Anharmonic zero-point energy of XeCl₂

In dimensionless normal coordinates q ∈ ℝ⁴, without rotational and Coriolis terms, model XeCl₂ by H = Σωᵢ(pᵢ² + qᵢ²)/2 + V₃ + V₄ + 0.002Σqᵢ⁶, with pᵢ = −i∂ᵢ. In cm⁻¹, ω₁ = 310 (Xe–Cl stretch), ω₂ = 258 (Xe–Cl stretch), ω₃ = 106 (bend) and ω₄ = 106 (bend), and

V₃ = −26q₁²q₂ − 8.5q₂³ + 2.6(q₂q₃² + q₂q₄²),
V₄ = 0.38q₁⁴ + 1.9q₁²q₂² − (q₁²q₃² + q₁²q₄²) + 0.34q₂⁴ − 0.66(q₂²q₃² + q₂²q₄²) + 0.056(q₃⁴ + q₄⁴) + 0.11q₃²q₄².

These are the leading terms, rounded, of a fit to B3LYP/def2-TZVPP gradients, and the sextic wall is added by hand. Bound the lowest eigenvalue E. All claims are about this model, not about experiment.

Bounds, including any figure marked "at least", are rounded outwards (lower ones down, upper ones up), and the threshold for t is rounded up. Widths and percentages come from the printed numbers.

The wall is needed. Without it, the potential along q = t(0, 1, 1, 0) is 182t² − 5.9t³ − 0.264t⁴, negative beyond t = 17.4, so a wave packet moved out there has arbitrarily low energy.

The harmonic ground state has energy 390, plus ¾(0.38 + 0.34 + 0.112) + ¼(1.9 − 2 − 1.32 + 0.11) = 0.2965 from V₄ and 0.015 from the wall. So E ≤ 390.3115. At second order, V₃'s mean slopes lower this by 23.15²/516 = 1.039, and its three-quantum states by 0.270 (0.192 from q₁²q₂). The result, 389.003, is no bound.

For polynomials Wᵢ(q), ‖(∂ᵢ + Wᵢ)ψ‖² ≥ 0 says that pᵢ² ≥ ∂ᵢWᵢ − Wᵢ². So E ≥ L if the potential plus Σωᵢ(∂ᵢWᵢ − Wᵢ²)/2 − L is a sum of squares. A semidefinite program finds W and Gram matrices of sizes 10, 6, 6, 2, 6, 2, 2 and 1, which are then made exact and checked. The slack is the distance from L to the best upper bound, 389.009, relative to the 1.30 by which the harmonic state lies above that.

terms in Wᵢ | coefficients | L | slack | time
linear | 5 | 212.6 | 13600% | 200 ms
linear, and qᵢ², qᵢ³ | 10 | 361.9 | 2090% | 100 ms
any quadratic (without qᵢ³) | 12 | 343.0 | 3540% | 100 ms
cubic in qᵢ and one other mode | 28 | 388.88 | 9.9% | 100 ms
any cubic | 28 | 388.88 | 9.9% | 100 ms

Ritz's method gives E ≤ 389.278 with up to 2 quanta (15 states), 389.010 with up to 4 quanta (70 states) and 389.009 with up to 6 quanta (210 states). Up to 14 quanta change none of these digits.

The last certificate's largest terms are

W₁ ≈ 0.9985q₁ − 0.0572q₁q₂ − 0.0016q₁q₃² − 0.0016q₁q₄² + 0.0015q₁q₂²
W₂ ≈ 0.9984q₂ − 0.0625 − 0.0329q₂² − 0.0317q₁² + 0.0052q₃²
W₃ ≈ 0.9985q₃ + 0.0118q₂q₃ − 0.0044q₁²q₃ − 0.004q₂²q₃ + 0.0006q₃³
W₄ ≈ 0.9985q₄ + 0.0118q₂q₄ − 0.0044q₁²q₄ − 0.004q₂²q₄ + 0.0006q₄³

To first order, −26q₁²q₂ calls for 2·(−26)/878 = −0.059 as the coefficient of q₁q₂ in W₁; the optimum has −0.057. The dual program is a relaxation: it minimizes the energy over moments of q that obey just these inequalities. The next table gives the fall in L when one Wᵢ alone is kept linear, and uncertified moments for linear W / cubic W / the best Ritz state.

mode | loss | ⟨q⟩ | ⟨q²⟩ | ⟨q⁴⟩
1 (310) | 39 | 0 | 1.064 / 0.504 / 0.504 | 145.38 / 0.64 / 0.76
2 (258) | 20 | 0.040 / 0.090 / 0.090 | 0.732 / 0.512 / 0.512 | 68.65 / 0.66 / 0.79
3 (106) | 0.027 | 0 | 1.024 / 0.502 / 0.502 | 134.76 / 0.76 / 0.75
4 (106) | 0.027 | 0 | 1.024 / 0.502 / 0.502 | 134.76 / 0.76 / 0.75

Of the first row's slack, the second row (one-mode terms) removes 85%, and the fourth (those and pairs of modes) 99.927%. For this model of XeCl₂, 388.88 ≤ E ≤ 389.009, a width of 0.033% of E. The harmonic value 390 is too high by at least 0.99, and the second-order one is not excluded. With the wall raised from 0.002, the same methods give [388.966, 389.040] (width 0.074) at 0.006 and [389.060, 389.149] (width 0.089) at 0.02.

Gaps and ratios use the printed bounds unless stated. Intermediate decimals and uncertified values are each rounded from full precision. The final lower bound is the row 'any cubic', and needs its whole certificate, not just the terms printed.